Quantum free energy of scalar vibrations on the diamond lattice at T = 1/2

The infinite diamond lattice has sites A and B in each cell (r₁,r₂,r₃). The bonds are A–B, A–B(−1,0,0), A–B(0,−1,0), A–B(0,0,−1) and their translates, where a bare letter means cell 0. Each site has one displacement u, with mass 1 and a pinning energy (1/2)u². Bonds have energy ½κ(u − u′)², with κ = 1 on every bond. With ħ and Boltzmann's constant 1, bound W, the excess of the quantum over the classical free energy per mode.

Bounds are rounded outwards (lower ones down, upper ones up), and the gaps between them come from the printed numbers.

W is the mean of g = T ln(sinh y/y), y = √x, over the eigenvalues x = ω² of D, the matrix of force constants. As a sum of T ln(1 + x/ν²) over Matsubara frequencies ν, g(x) has derivatives of alternating sign. The largest absolute row sum of D is 9, so x ≤ 9, and pinning gives x ≥ 1.

Summing the squares in a row of Dᵏ gives the diagonal of D²ᵏ.
D²: 5² + 4×1² = 29; D⁴: 29² + 4×10² + 12×1² = 1253; D⁶: 185² + 4×82² + 12×15² + 12×2² + 12×1² = 63881; D⁸: 1253² + 4×640² + 12×162² + 12×40² + 12×20² + 6×4² + 24×2² + 12×1² = 3547541.

For k = 0, 1, …, the moments mₖ = ⟨xᵏ⟩ begin 1, 5, 29, 185, 1253, 8825, 63881, 472085. The means of (9 − x)xᵏ begin 4, 16, 76, 412, 2452, 15544. Those of (x − 1)xᵏ begin 4, 24, 156, 1068, 7572, 55056, and with both factors 12, 60, 336, 2040.

A Gauss, Radau or Lobatto rule replaces the spectrum by a few weighted nodes with the same moments up to order K, fixing none, one or both ends of x's range as nodes. The others are the roots of a polynomial that is orthogonal under the weight which vanishes at those ends. The rule integrates a Hermite interpolant of g, whose remainder has one sign, so rules with a node at 1 give lower bounds and the others upper bounds.
K = 1: Lobatto gives (1/2) g(1) + (1/2) g(9) ≈ 0.040 + 0.301, so W ≥ 0.341.
   Gauss gives g(5), so W ≤ 0.364.
K = 2: Radau gives (1/5) g(1) + (4/5) g(6) ≈ 0.0161 + 0.3412, so W ≥ 0.3573.
   Radau gives (4/5) g(4) + (1/5) g(9) ≈ 0.2381 + 0.1206, so W ≤ 0.3587.
K = 3: Lobatto gives (1/8) g(1) + (3/4) g(5) + (1/8) g(9) ≈ 0.010090 + 0.272517 + 0.075360, so W ≥ 0.35796.
   Gauss, from the roots of x² − 10x + 21, gives (1/2) g(3) + (1/2) g(7) ≈ 0.11445 + 0.24365, so W ≤ 0.35810.
K = 4: Radau, from the roots of x² − 11x + 27, gives (1/17) g(1) + 0.535847 g((11 − √13)/2) + 0.40533 g((11 + √13)/2) ≈ 0.004748 + 0.148503 + 0.204810, so W ≥ 0.358061.
   Radau, from the roots of x² − 9x + 17, gives 0.40533 g((9 − √13)/2) + 0.535847 g((9 + √13)/2) + (1/17) g(9) ≈ 0.084084 + 0.238525 + 0.035463, so W ≤ 0.358072.

Gaps are relative to the last row's midpoint, W ≈ 0.358.
K | W ≥ | W ≤ | gap/W
5 | 0.3580661 | 0.3580675 | 0.00039%
6 | 0.35806683 | 0.35806698 | 4.2×10⁻⁵%
These rules and 16 exact moments took 0.04 s. The Wigner–Kirkwood series begins 5/12 − 29/360 + 37/1134 − 179/10800 ≈ 0.3522. Over a range of T, K = 6 gives:
T | W ≥ | W ≤
2 | 0.102938 | 0.102939
1 | 0.199170 | 0.199171
1/2 | 0.358066 | 0.358067
1/4 | 0.557146 | 0.557160
1/8 | 0.738578 | 0.738656

Doubling the mass of every A changes the moments to 1, 15/4, 141/8, 1485/16, 16449/32, …, and K = 6 then gives 0.27521885 ≤ W′ ≤ 0.27521893. The reduced isotopic partition-function ratio r per A has ln r = 2(W − W′)/T, so 0.33139160 ≤ ln r ≤ 0.33139252, where Bigeleisen and Mayer's first-order formula gives 0.417.